CO¹³⁺ at a bond length of 2.5, lowest π state: a moment bootstrap for the energy, and which identities to add

An electron moves around two fixed nuclei on the z axis: A, of charge 8, at z = −1.25, and B, of charge 6, at z = 1.25. Its distances are a from A and b from B. E is the lowest level with angular momentum 1 about the z axis. In atomic units, without the constant Coulomb energy between A and B,
  H = −∇²/2 + V, with V = −8/a − 6/b.
A large variational calculation gives E ≈ −10.38109 (computed), and the continuum for this symmetry starts at 0. The task is to prove a lower bound without a basis set.

The configurations are |a − b| ≤ 2.5 ≤ a + b. Let c = (a² + b² − 6.25)/(2ab), the cosine of the angle between the directions to A and B. The lowest state is unique and has no nodes beyond those that its symmetry forces, so it is χ times a function of a and b, where χ = x + iy. As ∇²χ = 0, ∇²(χf) = χΔf, where Δf = ∇²f + 2∇χ·∇f/χ. Then
  |∇a|² = 1, |∇b|² = 1, ∇a·∇b = c, Δa = 4/a, Δb = 4/b.

Let ψ be the lowest state, ⟨X⟩ the mean of X with weight |ψ|², and g = ∇ ln(ψ/χ). For any function f, ⟨f(H − E)⟩ = 0, which after integrating by parts reads
  ⟨f|g|²/2 + f(V − E) − Δf/4⟩ = 0.
For any vector field Y, integrating by parts gives
  ⟨Y·g + div Y/2⟩ = 0,
where div includes the weight |χ|², so that div(h∇v) = ∇h·∇v + hΔv. Here Y and ∇f must stay bounded near the charges, have no jumps, and grow at most like a power, so that no boundary term is left. The bootstrap keeps a few of these identities, forgets that they come from a wave function, and allows any probability distribution of the configuration and of g that satisfies them. The bound is the lowest energy of any allowed distribution. An identity that this distribution already satisfies can't improve it alone. One that it violates may not either, if other distributions tie with it. To prove a bound, add the identities with multipliers, so that f and Y become sums. Completing the square in g gives
  ⟨f(V − E) − Δf/4 + div Y/2 − |Y|²/(2f)⟩ ≤ 0, provided that f ≥ 0.
So if the function in these brackets is nowhere negative with E₀ in place of E, then (E − E₀)⟨f⟩ ≥ 0, and E ≥ E₀. “Proved” means that this was verified rigorously for all configurations by Bernstein subdivision. Proved bounds are rounded down, and the gaps and their percentages come from the bounds and E as printed. Limits are for ε → 0⁺, and a vanishing probability can still add to a mean that is large there. The distributions are rounded, so they meet even the kept identities only to within about 3% of their terms.

Each round scans a list of 28 simple identities for single additions, taking each f with its matching Y. It also looks for groups, by adding all the identities up to some degree and, if they gain, dropping the least useful in turn. It sets aside additions that gain too little, are numerically doubtful, or would bring more than 6 new identities or 17 in all. Of the rest it keeps the one with the largest estimate of ln(old gap/new gap)/(n + 1), even if another has a better bound. Here n is the number of identities added, and the gap is to the computed E. Any other additions shown are picked afterwards, and only if their bounds are worse and don't nearly tie. The tests on the distributions also come afterwards, and play no part in the choice.

Start with (1), (2) and (3):
  (1) f = 1: ⟨|g|²⟩/2 − 8⟨1/a⟩ − 6⟨1/b⟩ − E = 0.
  (2) Y = ∇a: ⟨∇a·g⟩ + 2⟨1/a⟩ = 0.
  (3) Y = ∇b: ⟨∇b·g⟩ + 2⟨1/b⟩ = 0.
With f = 1 and Y = 4∇a + 3∇b, E ≥ −24.5 is proved, which leaves a gap of 14 to the computed E.
The allowed distribution with the lowest energy is about this one (computed), which no wave function has:
  probability 1 at a = 0.5, b = 3 (on the axis, on the side of A), with g = −4∇a − 3∇b
  probability 3.2ε at a = 2.5 + ε, b = ε (at B), with g = −4∇a − 3∇b
  probability 1.5ε at a = ε, b = 2.5 + ε (at A), with g = −4∇a − 3∇b

Round 1. Some of the candidate identities, tested on this distribution with E = −24.5:
  (4) f = a: ⟨a|g|²⟩/2 − ⟨1/a⟩ − 8 − 6⟨a/b⟩ − E⟨a⟩ = 0.
    Here the left side is 12.3 − 3.5 − 8.0 − 49.0 + 12.3 ≈ −35.9.
  (5) Y = a∇a: ⟨a∇a·g⟩ + 5/2 = 0.
    Here the left side is −3.50 + 2.50 ≈ −1.00.
  (6) Y = a∇b: ⟨a∇b·g⟩ + 2⟨a/b⟩ + ⟨c⟩/2 = 0.
    Here the left side is −3.5 + 16.3 + 0.5 ≈ 13.3.
  (7) f = a²: ⟨a²|g|²⟩/2 − 5/2 − 6⟨a²/b⟩ − 8⟨a⟩ − E⟨a²⟩ = 0.
    Here the left side is 6 − 3 − 121 − 4 + 6 ≈ −116.
  (8) Y = a²∇a: ⟨a²∇a·g⟩ + 3⟨a⟩ = 0.
    Here the left side is −1.75 + 1.50 ≈ −0.25.
  (9) Y = a²∇b: ⟨a²∇b·g⟩ + 2⟨a²/b⟩ + ⟨ac⟩ = 0.
    Here the left side is −1.8 + 40.2 + 0.5 ≈ 38.9.
  (10) f = b: ⟨b|g|²⟩/2 − ⟨1/b⟩ − 6 − 8⟨b/a⟩ − E⟨b⟩ = 0.
    Here the left side is 73.5 − 3.5 − 6.0 − 78.0 + 73.5 ≈ 59.5.
  (11) Y = b∇a: ⟨b∇a·g⟩ + 2⟨b/a⟩ + ⟨c⟩/2 = 0.
    Here the left side is −21.0 + 19.5 + 0.5 ≈ −1.0.
  (12) Y = b∇b: ⟨b∇b·g⟩ + 5/2 = 0.
    Here the left side is −21.0 + 2.5 ≈ −18.5.
Adding identities to those kept so far would give (computed):
  (4), (5) and (6): E ≥ −11.5
  (7), (8) and (9): E ≥ −10.7
  (10), (11) and (12): E ≥ −11.0
Keep (7), (8) and (9). Leaving one of them out would give, for example (computed):
  (7) and (8) alone: no gain (meaning under about 1% of what is left to gain)
  (7) and (9) alone: E ≥ −11.2
With f = 1 + 0.0358a² and Y = (4.02 − 0.52a²)∇a + (0.06 + 0.58a²)∇b, E ≥ −10.75 is proved, which leaves a gap of 0.37.
The allowed distribution with the lowest energy is about this one (computed), which no wave function has:
  probability 0.591 at a = 0.61, b = 3.11 (on the axis, on the side of A), with g = −3.78∇a − 0.27∇b
  probability 0.39 at a = 0.4, b = 2.1 (between A and B, on the side of A), with g = −3.91∇a − 0.15∇b
  probability 0.015 at a = 4.75, b = 4.35 (on the side of B), with g = 4.27∇a − 7.27∇b
  probability 0.004 at a = 2.465, b = 0.035 (between A and B, on the side of B), with g = −0.71∇a − 2.94∇b

Round 2. Some of the candidate identities, tested on this distribution with E = −10.75:
  (4) as above.
    Here the left side is 4.73 − 1.95 − 8.00 − 2.93 + 6.42 ≈ −1.73.
  (5) as above.
    Here the left side is −2.16 + 2.50 ≈ 0.34.
  (6) as above.
    Here the left side is −1.15 + 0.98 + 0.10 ≈ −0.07.
  (10) as above.
    Here the left side is 21.5 − 0.5 − 6.0 − 40.6 + 29.3 ≈ 3.7.
  (11) as above.
    Here the left side is −10.6 + 10.1 + 0.1 ≈ −0.4.
  (13) Y = ab∇b: ⟨ab∇b·g⟩ + 5⟨a⟩/2 + ⟨bc⟩/2 = 0.
    Here the left side is −4.43 + 1.49 + 0.54 ≈ −2.40.
Adding identities to those kept so far would give (computed):
  (4), (5) and (6): E ≥ −10.56
  (10) and (11): E ≥ −10.46
  (13): E ≥ −10.61
Keep (10) and (11). Leaving one of them out would give, for example (computed):
  (11) alone: E ≥ −10.71
  (10) alone: E ≥ −10.64
With f = 1 + 0.93b + 0.0022a² and Y = (3.37 + 4b − 0.59a²)∇a + (0.83 + 0.6a²)∇b, E ≥ −10.459 is proved, which leaves a gap of 0.078.
The allowed distribution with the lowest energy is about this one (computed), which no wave function has:
  probability 0.702 at a = 0.57, b = 2.35 (on the side of A), with g = −3.95∇a − 0.32∇b
  probability 0.27 at a = 0.4, b = 2.9 (on the axis, on the side of A), with g = −4.02∇a − 0.25∇b
  probability 0.028 at a = 2.25, b = 0.25 (between A and B, on the side of B), with g = −1.11∇a − 3.11∇b
  probability 0.18ε² at a = 1/ε + 2.5, b = 1/ε (far away, on the axis, on the side of B), with g = 268∇a − 273∇b

Round 3. Some of the candidate identities, tested on this distribution with E = −10.459:
  (5) as above.
    Here the left side is −1.90 + 2.50 ≈ 0.60.
  (14) f = a²b: ⟨a²b|g|²⟩/2 − ⟨a²/b⟩ − 5⟨b⟩/2 − 6⟨a²⟩ − 8⟨ab⟩ − ⟨ac⟩ − E⟨a²b⟩ = 0.
    Here the left side tends to +∞.
  (15) Y = a²b∇a: ⟨a²b∇a·g⟩ + 3⟨ab⟩ + ⟨a²c⟩/2 = 0.
    Here the left side tends to −∞.
  (16) Y = a²b∇b: ⟨a²b∇b·g⟩ + 5⟨a²⟩/2 + ⟨abc⟩ = 0.
    Here the left side tends to −∞.
  (6) as above.
    Here the left side is −0.478 + 0.919 + 0.068 ≈ 0.509.
  (17) Y = ab∇a: ⟨ab∇a·g⟩ + 5⟨b⟩/2 + ⟨ac⟩/2 = 0.
    Here the left side is −5.87 + 6.10 − 0.008 ≈ 0.22.
Adding identities to those kept so far would give (computed):
  (5): E ≥ −10.429
  (14), (15) and (16): E ≥ −10.406
  (6): E ≥ −10.430
  (17): E ≥ −10.453
Keep (14), (15) and (16). Leaving one of them out would give, for example (computed):
  (14) and (15) alone: E ≥ −10.439
  (14) and (16) alone: E ≥ −10.436
With f = 1 + 0.384b + 0.0133a² + 0.01a²b and Y = (2.84 + 2b − 0.46a² + 0.22a²b)∇a + (0.493 + 0.63a² − 0.24a²b)∇b, E ≥ −10.407 is proved, which leaves a gap of 0.026.

Round 4. Some of the candidate identities:
  (18) Y = b³∇a: ⟨b³∇a·g⟩ + 2⟨b³/a⟩ + 3⟨b²c⟩/2 = 0.
Adding identities to those kept so far would give (computed):
  (5): E ≥ −10.4056
  (18): E ≥ −10.3917
  (4), (5) and (6): E ≥ −10.3931
  (6): E ≥ −10.3941
Keep (18). With f = 1 + 0.106b − 0.0441a² + 0.0377a²b and Y = (3.5915 + 0.5b − 0.57a² + 0.3a²b + 0.014b³)∇a + (0.2567 + 0.47a² − 0.19a²b)∇b, E ≥ −10.392 is proved, which leaves a gap of 0.011.
The allowed distribution with the lowest energy is about this one (computed), which no wave function has:
  probability 0.715 at a = 0.5, b = 2.6 (on the side of A), with g = −4.03∇a − 0.19∇b
  probability 0.13 at a = 1.23, b = 2.89 (on the side of A), with g = −4.15∇a − 0.098∇b
  probability 0.13 at a = 0.75, b = 1.75 (between A and B, on the side of A), with g = −3.77∇a − 0.28∇b
  probability 0.014 at a = 0.05, b = 2.45 (between A and B, on the side of A), with g = −3.99∇a − 0.2∇b
  probability 0.007 at a = 0.8, b = 3.3 (on the axis, on the side of A), with g = −4.29∇a − 0.11∇b
  probability 0.004 at a = 2.71, b = 0.71 (on the side of B), with g = −1.4∇a − 2.87∇b

Round 5. Some of the candidate identities, tested on this distribution with E = −10.392:
  (5) as above.
    Here the left side is −2.53 + 2.50 ≈ −0.03.
  (19) f = b²: ⟨b²|g|²⟩/2 − 5/2 − 8⟨b²/a⟩ − 6⟨b⟩ − E⟨b²⟩ = 0.
    Here the left side is 54 − 3 − 103 − 15 + 67 ≈ 0.
  (20) Y = b²∇a: ⟨b²∇a·g⟩ + 2⟨b²/a⟩ + ⟨bc⟩ = 0.
    Here the left side is −26.4 + 25.7 + 0.5 ≈ −0.2.
  (21) Y = b²∇b: ⟨b²∇b·g⟩ + 3⟨b⟩ = 0.
    Here the left side is −7.64 + 7.57 ≈ −0.07.
  (6) as above.
    Here the left side is −0.561 + 0.532 + 0.070 ≈ 0.041.
  (22) f = ab: ⟨ab|g|²⟩/2 − ⟨a/b⟩ − ⟨b/a⟩ − 6⟨a⟩ − 8⟨b⟩ − ⟨c⟩/2 − E⟨ab⟩ = 0.
    Here the left side is 13.1 − 0.3 − 5.0 − 3.8 − 20.2 − 0.07 + 16.5 ≈ 0.2.
  (17) as above.
    Here the left side is −6.44 + 6.31 + 0.05 ≈ −0.08.
  (13) as above.
    Here the left side is −1.80 + 1.58 + 0.25 ≈ 0.03.
Adding identities to those kept so far would give (computed):
  (5): E ≥ −10.3914
  (19), (20) and (21): E ≥ −10.3913
  (6): E ≥ −10.3884
  (13), (17) and (22): E ≥ −10.3900
Keep (6). With f = 1 + 0.014b − 0.062a² + 0.034a²b and Y = (3.9313 + 0.04b − 0.629a² + 0.27a²b + 0.007b³)∇a + (0.0904 + 0.17a + 0.333a² − 0.137a²b)∇b, E ≥ −10.3887 is proved, which leaves a gap of 0.0076.
The allowed distribution with the lowest energy is about this one (computed), which no wave function has:
  probability 0.507 at a = 0.494, b = 2.614 (on the side of A), with g = −4.01∇a − 0.16∇b
  probability 0.32 at a = 0.72, b = 2.57 (on the side of A), with g = −3.99∇a − 0.19∇b
  probability 0.09 at a = 0.65, b = 1.85 (between A and B, on the side of A), with g = −3.89∇a − 0.23∇b
  probability 0.053 at a = 1.44, b = 2.94 (on the side of A), with g = −4.08∇a − 0.17∇b
  probability 0.017 at a = 0.05, b = 2.45 (between A and B, on the side of A), with g = −4∇a − 0.096∇b
  probability 0.013 at a = 2.52, b = 0.55 (on the side of B), with g = −1.23∇a − 2.94∇b

Round 6. Some of the candidate identities, tested on this distribution with E = −10.3887:
  (5) as above.
    Here the left side is −2.54 + 2.50 ≈ −0.04.
  (23) Y = ab²∇b: ⟨ab²∇b·g⟩ + 3⟨ab⟩ + ⟨b²c⟩/2 = 0.
    Here the left side is −5.00 + 4.80 + 0.72 ≈ 0.52.
  (4) as above.
    Here the left side is 5.19 − 1.99 − 8.00 − 1.82 + 6.75 ≈ 0.13.
  (20) as above.
    Here the left side is −26.0 + 25.6 + 0.5 ≈ 0.1.
  (17) as above.
    Here the left side is −6.42 + 6.30 + 0.06 ≈ −0.06.
Adding identities to those kept so far would give (computed):
  (5): E ≥ −10.3876
  (23): E ≥ −10.3870
  (4) and (5): E ≥ −10.3875
  (20): E ≥ −10.3880
  (17): E ≥ −10.3878
Keep (23). With f = 1 + 0.0304b − 0.0507a² + 0.0304a²b and Y = (4.06515 + 0.04b − 0.623a² + 0.27a²b + 0.009b³)∇a + (0.08365 + 0.2a + 0.358a² − 0.158a²b + 0.0045ab²)∇b, E ≥ −10.3873 is proved, which leaves a gap of 0.0062.

Round 7. Adding identities to those kept so far would give (computed):
  (12), (19) and (20): E ≥ −10.3858
  (17): E ≥ −10.3869
  (4) and (5): E ≥ −10.3867
  (12): E ≥ −10.3867
  (21): E ≥ −10.3868
Keep (12), (19) and (20). Leaving one of them out would give, for example (computed):
  (12) and (19) alone: E ≥ −10.3866
  (12) and (20) alone: E ≥ −10.3864
With f = 1 + 0.3277b − 0.05057a² − 0.067b² + 0.0267a²b and Y = (3.556 + 1.7b − 0.631a² − 0.4b² + 0.25a²b + 0.019b³)∇a + (0.32636 + 0.23a − 0.1b + 0.388a² − 0.164a²b + 0.01ab²)∇b, E ≥ −10.386 is proved, which leaves a gap of 0.0049.

With 17 identities, the gap is 0.035% of the first one, and 0.047% of the binding energy.